Band minimum with Rashba spin–orbit coupling and a Zeeman term, in a rectangular lattice with plane group p2mg

A spin-½ particle in the infinite plane has H = p² + 0.6 p₁σy − 0.6 p₂σx + 0.1 σz + V, where p₁ and p₂ are the components of −i∇ along ∇x and across it (on the side of ∇y), and

V = −0.8 C₁ + C₂ − 0.3 C₃
C₁ = cos y
C₂ = sin x sin y
C₃ = cos 2x

The coordinates are the phases bᵢ·r of the cell's reciprocal basis, so ∇² = ∂x² + 1.5∂y², with energies in units of ħ²b₁²/2m. Reciprocal vectors G = (h, j) have integer entries, and |G|² = h² + 1.5j². Bound its least energy E₁ over all Bloch vectors.

Bounds are rounded outwards (lower ones down, upper ones up), and squared distances are rounded up. Percentages come from the printed numbers.

Term by term V ≥ −(0.8×1 + 1×1 + 0.3×1) = −2.1, and subdividing the cell proves V ≥ v = −1.11. First bound E₀, the least energy of p² + V, whose eigenfunction is positive and so fully symmetric.

function | t = p² | mean square
f₁ = 1 | 0 | 1
f₂ = cos y | 1.5 | 1/2
f₃ = sin x sin y | 2.5 | 1/4
f₄ = cos 2x | 4 | 1/2
f₅ = cos 2x cos y | 5.5 | 1/4
f₆ = cos 2y | 6 | 1/2
f₇ = sin x sin 2y | 7 | 1/4

C₁f₁ = f₂
C₂f₁ = f₃
C₃f₁ = f₄
Vf₁ = −0.8 f₂ + f₃ − 0.3 f₄
C₁f₂ = (1/2) f₁ + (1/2) f₆
C₂f₂ = (1/2) f₇
C₃f₂ = f₅
Vf₂ = −0.4 f₁ − 0.3 f₅ − 0.4 f₆ + 0.5 f₇

Orthogonal to f₁ and f₂, p² + V ≥ t + v ≥ 2.5 − 1.11 = 1.39. So E = −0.339 is a lower bound if the Schur complement of p² + V − E on f₁ and f₂ is nonnegative. Each other function lowers that by at most the product of its couplings over t + v − E, which leaves [[a, b], [b, c]], with
a = 0.339 − 0.25/1.729 − 0.045/3.229 ≥ 0.1804
c = 0.9195 − 0.0225/4.729 − 0.08/5.229 − 0.0625/6.229 ≥ 0.8894
b = −0.4
As a > 0 and ac ≥ b², E₀ ≥ −0.339. From above, f₁ + u f₂ has energy (−0.8 u + 0.75 u²)/(1 + 0.5 u²), and u = 0.47 gives E₀ ≤ −0.189. More functions give −0.2777 ≤ E₀ ≤ −0.2776.

Without V the least energy is min [p² − √(0.36 p² + 0.01)] = −53/450, so E₁ ≥ −1.228. Multiplying the minimizing spinor plane wave by that eigenfunction gives E₁ ≤ E₀ − 53/450 ≤ −0.395. Completing squares, H = (p₁ + 0.3σy)² + (p₂ − 0.3σx)² − 0.18 + 0.1σz + V. A gauge field, even a matrix one, can't bring the kinetic energy below that of the spinor's modulus, so this diamagnetic inequality gives E₁ ≥ E₀ − 0.18 − 0.1 ≥ −0.558. Or give a share s of p² to the spin terms and the rest to V, and add the two parts' least energies. These rows include the best of s = 0.1, 0.2, …, 0.9:

s | spin part ≥ | lattice part ≥ | E₁ ≥
0.2 | −0.456 | −0.328 | −0.784
0.4 | −0.237 | −0.396 | −0.633
0.6 | −0.167 | −0.493 | −0.660

V's symmetries, with the spin turned to match and time reversed for each reflection, leave 1/4 of the zone, a quadrilateral with corners Γ = (0, 0), X = (1/2, 0), Y = (0, 1/2) and S = (1/2, 1/2). Keep 82 spinor waves, and use H ≥ p² − 0.6 |p| − 1.21 on the rest, with |p| ≥ |G| − max |k|, in a Schur complement at energy 0.7, to get a lower matrix. Cut the domain into cells, and let μ be the lower matrix's least eigenvalue at k, which is at most the lowest band there. For any point c, μ − |k − c|² is concave in k, so its least value at the corners bounds the whole cell. With rounded entries, eight triangles give E₁ ≥ −0.457:

corners | μ there | c | squared distance to c | least difference
Γ, (0, 1/4), (1/8, 1/8) | −0.419, −0.420, −0.427 | (0, 0.13) | 0.026, 0.022, 0.016 | −0.445
Γ, (1/4, 0), (1/8, 1/8) | −0.419, −0.432, −0.427 | (0.15, 0.02) | 0.024, 0.011, 0.018 | −0.445
(0, 1/4), Y, (1/4, 1/4) | −0.420, −0.398, −0.421 | (0.13, 0.35) | 0.032, 0.051, 0.030 | −0.452
(1/8, 1/8), (0, 1/4), (1/4, 1/4) | −0.427, −0.420, −0.421 | (0.13, 0.21) | 0.011, 0.020, 0.017 | −0.440
(1/8, 1/8), (1/4, 0), (1/4, 1/4) | −0.427, −0.432, −0.421 | (0.25, 0.11) | 0.016, 0.019, 0.030 | −0.451
(1/4, 0), X, (1/4, 1/4) | −0.432, −0.379, −0.421 | (0.27, 0.11) | 0.019, 0.072, 0.030 | −0.451
(1/4, 1/4), Y, S | −0.421, −0.398, −0.329 | (0.18, 0.38) | 0.031, 0.054, 0.124 | −0.453
(1/4, 1/4), X, S | −0.421, −0.379, −0.329 | (0.43, 0.22) | 0.034, 0.078, 0.123 | −0.457

Ritz's value at (15/64, 0), found by the bisection below, gives E₁ ≤ −0.431313. The slack is the distance to the best upper bound, as a share of E₀ − E₁ ≈ 0.154. Now bisect the worst cell repeatedly, each half keeping its parent's bound if that is better. Here the corner values and distances aren't rounded.

method | E₁ ≥ | slack | time
diamagnetic | −0.558 | 82% | –
sharing, s = 0.4 | −0.633 | 131% | –
two triangles | −0.535 | 67% | 17 ms
eight triangles | −0.454 | 15% | 0.1 s
30 triangles | −0.4339 | 1.7% | 0.4 s
120 triangles | −0.431333 | 0.013% | 1.3 s

So −0.431333 ≤ E₁ ≤ −0.431313. At Γ the band is at least −0.419, so the minimum isn't there. The spin terms gain between 1.30 and 1.31 times what they do without V. At other couplings:

spin–orbit terms times | E₀ − E₁ | without V | a near-best k
0.5 | [0.109, 0.110] | 0.100 | (0, 0)
1 | [0.153, 0.154] | 0.118 | (0.23, 0)
1.5 | [0.298, 0.299] | 0.215 | (0.31, 0.50)